Onsager's lower bound for Hs¹⁶⁺

The hassium ion Hs¹⁶⁺ has 92 electrons and a fixed nucleus, with H = Σᵢ(−½∇ᵢ² − 108/rᵢ) + W (continuum, nonrelativistic, atomic units), where W sums 1/rᵢⱼ over 4186 pairs. Bound its lowest energy E by replacing W with a one-electron potential.

Bounds are rounded outwards (lower ones down, upper ones up). Gaps and percentages come from the printed numbers.

The Hartree–Fock determinant [Xe] 4f¹⁴ 5d¹⁰ 5f¹⁴ ¹S gives E ≤ −37477. Its repulsion, 12971, is a spherical Hartree energy of 13523 less X = 552 for exchange and self-interaction. Dropping W leaves hydrogenic shells with 2, 8, 18, 32 and 32 electrons, so E ≥ −108²(2/2 + 8/8 + 18/18 + 32/32 + 32/50) ≥ −54121.

Smear each electron into a unit cloud ∝ exp(−|x − xᵢ|²/s²). By Newton's theorem two clouds repel by at most 1/rᵢⱼ, and the 92 clouds minus any screening charge σ have positive Coulomb energy, a square that we drop. If σ is a sum of Gaussians with charges q and radii a,

W ≥ Σᵢu(rᵢ) − D,  u(r) = Σq erf(r/√(a² + s²))/r − 1/(√(2π)s),  D = ΣΣqq′/√(π(a² + a′²)).

The electrons are now independent, so E is at least the sum of the 92 lowest levels of −½∇² − 108/r + u, less D. One Gaussian, with q = 72.6, a = 0.18 and s = 0.047, makes u = 72.6 erf(r/√0.034609)/r − 1/(0.047√(2π)) and D = 72.6²/(0.18√(2π)) ≤ 11681.83. Sturm counts bound the levels from below, per electron: 1s² −5401.24, 2s² −1040.82, 2p⁶ −1036.72, 3s² −281.81, 3p⁶ −274.50, 3d¹⁰ −258.92, 4s² −97.05, 4p⁶ −91.21, 4d¹⁰ −78.59, 4f¹⁴ −56.88, 5s² −54.14, 5p⁶ −51.62, 5d¹⁰ −46.57, 5f¹⁴ −38.83, so E ≥ −27655.16 − 11681.83 ≥ −39337.

Mean radii run from 0.014 to 0.72, so let each electron take, at each r, the allowed s that makes u largest. Each row refits the parameters (the first four rows start from the later ones), and its gap is measured from −37477.

Gaussians in σ | total charge | allowed widths | E ≥ | gap | gap/X | seconds
1 | 72.6 | 0.047 | −39337 | 1860 | 3.37 | 0.5
5 | 91.95 | 0.038 | −38607 | 1130 | 2.05 | 0.6
4 | 91.9 | 0.022, 0.078 | −38216 | 739 | 1.34 | 0.7
5 | 92 | 0.017, 0.042, 0.11 | −38114 | 637 | 1.15 | 1
1 | 71.3 | all | −39014 | 1537 | 2.78 | 0.3
2 | 85.4 | all | −38147 | 670 | 1.21 | 0.4
3 | 90.5 | all | −38030 | 553 | 1.00 | 1
4 | 91.7 | all | −38014 | 537 | 0.973 | 1
5 | 91.6 | all | −38013 | 536 | 0.971 | 1

Of the first row's gap, more Gaussians alone remove 39%, free widths alone 17%, and both 71%.

With the single width 0.038, (q, a) = (0.75, 0.035), (4.3, 0.046), (12.6, 0.08), (33.8, 0.19), (40.5, 0.55) gives D ≤ 12821.33 and, per electron, the lower bounds 1s² −5309.09, 2s² −981.26, 2p⁶ −968.64, 3s² −270.96, 3p⁶ −260.14, 3d¹⁰ −235.72, 4s² −87.91, 4p⁶ −82.06, 4d¹⁰ −69.84, 4f¹⁴ −51.53, 5s² −35.36, 5p⁶ −32.78, 5d¹⁰ −27.79, 5f¹⁴ −21.36, so E ≥ −25784.84 − 12821.33 ≥ −38607.

The last row's (q, a) = (1.5, 0.013), (5, 0.035), (13.5, 0.084), (31.8, 0.2), (39.8, 0.53) gives D ≤ 13347.48 (the unrounded sum of self-energies near 69.0, 285, 866, 2017, 1192 and cross terms near 227, 269, 269, 127, 837, 884, 423, 2233, 1130, 2521). At a few radii, with one term for each Gaussian and the smeared electron's self-energy last, adding the terms as rounded:

r | best s | u(r) | screened charge 108 − ru
0.01 | 0.010 | 92 + 151 + 179 + 179 + 85 − 40 = 646 | 101.5
0.03 | 0.016 | 48 + 122 + 171 + 178 + 85 − 25 = 579 | 90.6
0.1 | 0.034 | 15.0 + 49.8 + 119.0 + 163.5 + 83.6 − 11.7 = 419.2 | 66.1
0.3 | 0.081 | 5.0 + 16.7 + 45.0 + 100.8 + 75.8 − 4.9 = 238.4 | 36.5
1 | 0.31 | 1.50 + 5.00 + 13.50 + 31.80 + 38.95 − 1.29 = 89.46 | 18.5

Its lowest levels, beside those of the bare nucleus:

subshell | electrons | −108²/2n² | level ≥ | running sum
1s | 2 | −5832 | −5200.31 | −10400.62
2s | 2 | −1458 | −948.27 | −12297.16
2p | 6 | −1458 | −925.11 | −17847.82
3s | 2 | −648 | −262.84 | −18373.50
3p | 6 | −648 | −250.58 | −19876.98
3d | 10 | −648 | −227.02 | −22147.18
4s | 2 | −365 | −81.48 | −22310.14
4p | 6 | −365 | −75.37 | −22762.36
4d | 10 | −365 | −63.69 | −23399.26
4f | 14 | −365 | −47.17 | −24059.64
5s | 2 | −233 | −27.93 | −24115.50
5p | 6 | −233 | −25.25 | −24267.00
5d | 10 | −233 | −20.30 | −24470.00
5f | 14 | −233 | −13.91 | −24664.74

So E ≥ −24664.74 − 13347.48 ≥ −38013, and the gap of 536 is 1.4% of the upper bound's size and 4.1% of the repulsion. Deleting each Gaussian in turn, without refitting, costs 74, 377, 1275, 2806 and 1374.

Evaluating each step in the determinant splits the gap (uncertified):

source | first row | last row
smearing | 723 | 233
square: clouds about their mean | 434 | 297
square: that mean minus σ | 616 | 1
the rest: orbital relaxation, mesh and rounding | 87 | 5

The hole energy, u minus the potential of σ, stands in for exchange. Per electron:

orbital | ⟨r⟩ | s there | exchange | hole energy | ratio
1s | 0.014 | 0.011 | −38.2 | −57.9 | 1.5
2s | 0.058 | 0.023 | −16.2 | −28.0 | 1.7
2p | 0.049 | 0.021 | −16.2 | −31.1 | 1.9
3s | 0.14 | 0.043 | −8.59 | −15.5 | 1.8
3p | 0.14 | 0.043 | −8.46 | −16.3 | 1.9
3d | 0.12 | 0.038 | −8.35 | −17.2 | 2.1
4s | 0.30 | 0.081 | −4.71 | −8.64 | 1.8
4p | 0.29 | 0.079 | −4.56 | −8.81 | 1.9
4d | 0.28 | 0.076 | −4.31 | −8.95 | 2.1
4f | 0.26 | 0.071 | −3.97 | −9.06 | 2.3
5s | 0.59 | 0.16 | −2.42 | −4.51 | 1.9
5p | 0.60 | 0.16 | −2.28 | −4.43 | 1.9
5d | 0.64 | 0.17 | −2.00 | −4.19 | 2.1
5f | 0.72 | 0.20 | −1.50 | −3.62 | 2.4

Summed over the determinant's electrons, hole energies overshoot exchange by 39, 113, 149, 151 and 69 in shells n = 1, 2, 3, 4 and 5. The gap is 42 times the 5f orbital's binding energy, 12.7, far too coarse for ionization energies.